Deep tunnelling of CD₃ in 1,1-difluoropropene

The CD₃ group of 1,1-difluoropropene (SMILES CC=C(F)F) turns about its C–C bond. In cm⁻¹, on 2π-periodic functions,

H = −2.96 d²/dφ² + V, V = 397(1 − cos 3φ)/2 − 2(1 − cos 6φ)/2.

V was fitted to MP2/def2-TZVP energies along a relaxed scan, and F = 2.96 comes from the reduced moment of inertia; the rounded numbers define H.

The ground state, of energy E₀, has period 2π/3. The lowest level whose state gains a phase exp(2πi/3) over that angle lies higher by δ. Bound δ without subtracting two energies. All claims are about this model, not about experiment.

Bounds on E₀, δ and the integrals M and R are rounded outwards (lower ones down, upper ones up), but the tabulated q± and ψ± to the nearest. Ratios, percentages and bounds on δ come from the printed numbers.

Put θ = 3φ, let ψ be the ground state, and write M = ∫ψ² dθ and R = ∫ψ⁻² dθ over one period. Write the other state as fψ, with f(θ + 2π) = exp(2πi/3)f(θ). Then δ = min 26.64∫ψ²|f′|²/∫ψ²|f|². Over any period f changes by √3|f|, so by Cauchy–Schwarz 3|f|² ≤ R∫ψ²|f′|², and δ ≥ 79.92/(MR). Since 4·2 < 397, V rises all the way from θ = 0 to π, and ψ falls. Now try f = 1 + (exp(2πi/3) − 1)t, with t(θ) = R⁻¹∫₀^θ ψ⁻². It has |f|² = 1 − 3t(1 − t), and ψ²t ≤ θ/R up to π, so ∫ψ²|f|² ≥ M − 3π²/R and δ ≤ 79.92/(MR − 3π²).

A rough E₀ is enough. With c = cos θ, exp(1.8c) has local energy 110.1864 − 150.548c + 88.3136c² ≥ 46, which is Barta's lower bound. The state cos^6(θ/2) has ⟨c⟩ = 6/7 and energy 26.64·6²/44 + 397/14 − 2·13/(7·8) ≈ 21.80 + 28.36 − 0.46. So 46 ≤ E₀ ≤ 49.7.

Start at the barrier top with ψ = 1, ψ′ = 0, and follow ψ″ = qψ, q = (V − E₀)/26.64, into the well. By Sturm's comparison a larger q makes ψ larger. On 6 steps of 30°, use q₊ = (max V − 46)/26.64 or q₋ = (min V − 49.7)/26.64, with values of ψ± at each step's end:

θ | V | q₋ | q₊ | ψ₋ | ψ₊
180° to 150° | 397.0 to 369.9 | 12.02 | 13.18 | 3.15 | 3.42
150° to 120° | 369.9 to 296.3 | 9.255 | 12.16 | 16.1 | 21.2
120° to 90° | 296.3 to 196.5 | 5.511 | 9.394 | 62.6 | 112
90° to 60° | 196.5 to 97.8 | 1.804 | 5.649 | 164 | 443
60° to 30° | 97.8 to 26.1 | −0.8861 | 1.943 | 272 | 1180
30° to 0° | 26.1 to 0.0 | −1.866 | −0.7472 | held | 2010

The first entries are cosh(3.467π/6) and cosh(3.630π/6). ψ₋ is held constant from the step on which it would turn down, since the true ψ keeps rising. Integrating exactly, M ≤ 2∫ψ₊² ≤ 3580000 and R ≤ 2∫ψ₋⁻² ≤ 0.580, which already proves δ ≥ 3.84×10⁻⁵ cm⁻¹. The table refines the steps, and its starred rows use 49.268 ≤ E₀ ≤ 49.272, from 9 plane waves and a Schur complement.

steps | M | R | δ | upper/lower | time
6 | [145000, 3580000] | [0.551, 0.580] | [3.84×10⁻⁵, 0.00101] | 26 | 1 ms
20 | [481000, 1380000] | [0.5528, 0.5600] | [0.000103, 0.000301] | 2.9 | 3 ms
100 | [697000, 971000] | [0.5538, 0.5576] | [0.000147, 0.000208] | 1.41 | 7 ms
500 | [750000, 904000] | [0.5540, 0.5573] | [0.000158, 0.000193] | 1.22 | 30 ms
2500 | [760000, 892000] | [0.5541, 0.5572] | [0.000160, 0.000190] | 1.19 | 200 ms
2500* | [774300, 780200] | [0.556783, 0.556816] | [0.0001839, 0.0001854] | 1.0082 | 200 ms
20000* | [776830, 777660] | [0.5567959, 0.5568030] | [0.00018457, 0.00018479] | 1.0012 | 1.4 s

At 2500 steps the rough E₀ accounts for 95% of ln(upper/lower). In the end E₀ is known to 0.004 cm⁻¹ and δ to 2.2×10⁻⁷, or 0.12% of itself; subtraction would need both levels to 9 digits (uncertified, it gives 0.00018467). Half a tunnelling period of the CD₃ group in 1,1-difluoropropene is about 9.0×10⁻⁸ s. Mathieu's deep-well formula 159.84·√(2/π)·s^(3/4)·exp(−4√s), with s = 397/26.64 ≈ 14.9024 and the term −2(1 − cos 6φ)/2 ignored, gives 0.000190, or 1.03 times the lower bound.

Gaps and ratios use the printed bounds unless stated. Intermediate decimals and uncertified values are each rounded from full precision. The final bounds are the row with 20000 steps, and the worked staircase is the first row.